Slicing a valley into transverse oscillators

(a) A particle in two dimensions has H = −∇² + V with V = x⁴/2 + x²/2 + (x² + 4)²y² (ħ²/2m = 1). E₀ is its lowest energy. Bound E₀ from below by solving for y at fixed x, and from above by a trial state.
(b) As in (a), with V = x⁴/2 + x²/2 + (3x² + 4)²y².
(c) As in (a), with V = x⁴/2 + x²/2 + (4x² + 4)²y².

Bounds are rounded outwards (lower ones down, upper ones up). Gaps and percentages come from the rounded numbers as printed.

(a) At fixed x the y oscillator has energy at least x² + 4. So E₀ is at least the lowest level of a particle on the line, for which now V = x⁴/2 + 3x²/2 + 4. Its ground state is even, so work on x > 0. For real W(x), integrating ‖ψ′ + Wψ‖² by parts gives H = A†A + U, with A = d/dx + W and U = V + W′ − W² (W(0) = 0 leaves no boundary term). As A†A ≥ 0, E₀ ≥ inf U, and a number lies under U if the difference can be written with no negative term.

With W = ax, U = x⁴/2 + (3/2 − a²)x² + a + 4, and inf U is largest near a = 1.37. For W = 4x/3,
  W′ = 4/3 and W² = 16x²/9
  U = x⁴/2 − 5x²/18 + 16/3
  U − 127/24 = x⁴/2 − 5x²/18 + 1/24 = (1/2)(x² − 5/18)² + 1/324 ≥ 0
so E₀ ≥ 127/24 > 5.291.

With W = bx² + ax, U = (1/2 − b²)x⁴ − 2abx³ + (3/2 − a²)x² + 2bx + a + 4, and inf U is largest near a = 1.36 and b = 0.139. For W = x²/8 + 41x/30,
  W′ = x/4 + 41/30 and W² = x⁴/64 + 41x³/120 + 1681x²/900
  U = 31x⁴/64 − 41x³/120 − 331x²/900 + x/4 + 161/30
  U − 107/20 = x(x − 4/5)²(31x/64 + 13/30) + (7/450)(x − 1)² + 17x/4500 + 1/900 ≥ 0
so E₀ ≥ 107/20 = 5.35.

Upper bound, in the plane. Under ψ², let x and y be independent Gaussians with variances α and β, and means 0. The Gaussian has ⟨H⟩ = 1/(4α) + 1/(4β) + 3α²/2 + α/2 + β(3α² + 8α + 16), and α = 3/10 and β = 9/80 give E₀ ≤ 5/6 + 20/9 + 57/200 + 16803/8000 < 5.441.

So 5.350 ≤ E₀ ≤ 5.441, a gap of 1.7% of the zero-point energy. Numerically (uncertified) E₀ ≈ 5.4160. On the same scale the lower bounds 5.291 and 5.350 miss it by 2.3% and 1.2%, and the upper by 0.46%. The problem on the line has its level near 5.4108, so slicing causes 7.9% of the best lower bound's miss.

(b) At fixed x the y oscillator has energy at least 3x² + 4. So E₀ is at least the lowest level of a particle on the line, for which now V = x⁴/2 + 7x²/2 + 4.

With W = ax, U = x⁴/2 + (7/2 − a²)x² + a + 4, and inf U is largest near a = 1.94. For W = 19x/10,
  W′ = 19/10 and W² = 361x²/100
  U = x⁴/2 − 11x²/100 + 59/10
  U − 3771/640 = x⁴/2 − 11x²/100 + 1/128 = (1/2)(x² − 1/8)² + 3x²/200 ≥ 0
so E₀ ≥ 3771/640 > 5.892.

With W = bx² + ax, U = (1/2 − b²)x⁴ − 2abx³ + (7/2 − a²)x² + 2bx + a + 4, and inf U is largest near a = 1.94 and b = 0.0883. For W = x²/10 + 29x/15,
  W′ = x/5 + 29/15 and W² = x⁴/100 + 29x³/75 + 841x²/225
  U = 49x⁴/100 − 29x³/75 − 107x²/450 + x/5 + 89/15
  U − 89/15 = 49x⁴/100 − 29x³/75 − 107x²/450 + x/5 = (49/100)x²(x − 2/3)² + (4/15)x(x − 41/48)² + 47x/8640 ≥ 0
so E₀ ≥ 89/15 > 5.933.

Upper bound, in the plane. The Gaussian has ⟨H⟩ = 1/(4α) + 1/(4β) + 3α²/2 + α/2 + β(27α² + 24α + 16), and α = 1/4 and β = 1/10 give E₀ ≤ 1 + 5/2 + 7/32 + 379/160 = 487/80 < 6.088.

So 5.933 ≤ E₀ ≤ 6.088, a gap of 2.6% of the zero-point energy. Numerically (uncertified) E₀ ≈ 5.9920. On the same scale the lower bounds 5.892 and 5.933 miss it by 1.7% and 0.98%, and the upper by 1.6%. The problem on the line has its level near 5.9667, so slicing causes 43% of the best lower bound's miss.

(c) At fixed x the y oscillator has energy at least 4x² + 4. So E₀ is at least the lowest level of a particle on the line, for which now V = x⁴/2 + 9x²/2 + 4.

With W = ax, U = x⁴/2 + (9/2 − a²)x² + a + 4, and inf U is largest near a = 2.17. For W = 11x/5,
  W′ = 11/5 and W² = 121x²/25
  U = x⁴/2 − 17x²/50 + 31/5
  U − 307/50 = x⁴/2 − 17x²/50 + 3/50 = (1/2)(x² − 17/50)² + 11/5000 ≥ 0
so E₀ ≥ 307/50 = 6.14.

With W = bx² + ax, U = (1/2 − b²)x⁴ − 2abx³ + (9/2 − a²)x² + 2bx + a + 4, and inf U is largest near a = 2.17 and b = 0.0753. For W = x²/12 + 13x/6,
  W′ = x/6 + 13/6 and W² = x⁴/144 + 13x³/36 + 169x²/36
  U = 71x⁴/144 − 13x³/36 − 7x²/36 + x/6 + 37/6
  U − 37/6 = 71x⁴/144 − 13x³/36 − 7x²/36 + x/6 = (71/144)x²(x − 2/3)² + (8/27)x(x − 3/4)² + 5x²/162 ≥ 0
so E₀ ≥ 37/6 > 6.166.

Upper bound, in the plane. The Gaussian has ⟨H⟩ = 1/(4α) + 1/(4β) + 3α²/2 + α/2 + β(48α² + 32α + 16), and α = 1/5 and β = 1/10 give E₀ ≤ 5/4 + 5/2 + 4/25 + 304/125 = 3171/500 = 6.342.

So 6.166 ≤ E₀ ≤ 6.342, a gap of 2.8% of the zero-point energy. Numerically (uncertified) E₀ ≈ 6.2345. On the same scale the lower bounds 6.140 and 6.166 miss it by 1.5% and 1.1%, and the upper by 1.7%. The problem on the line has its level near 6.1982, so slicing causes 53% of the best lower bound's miss.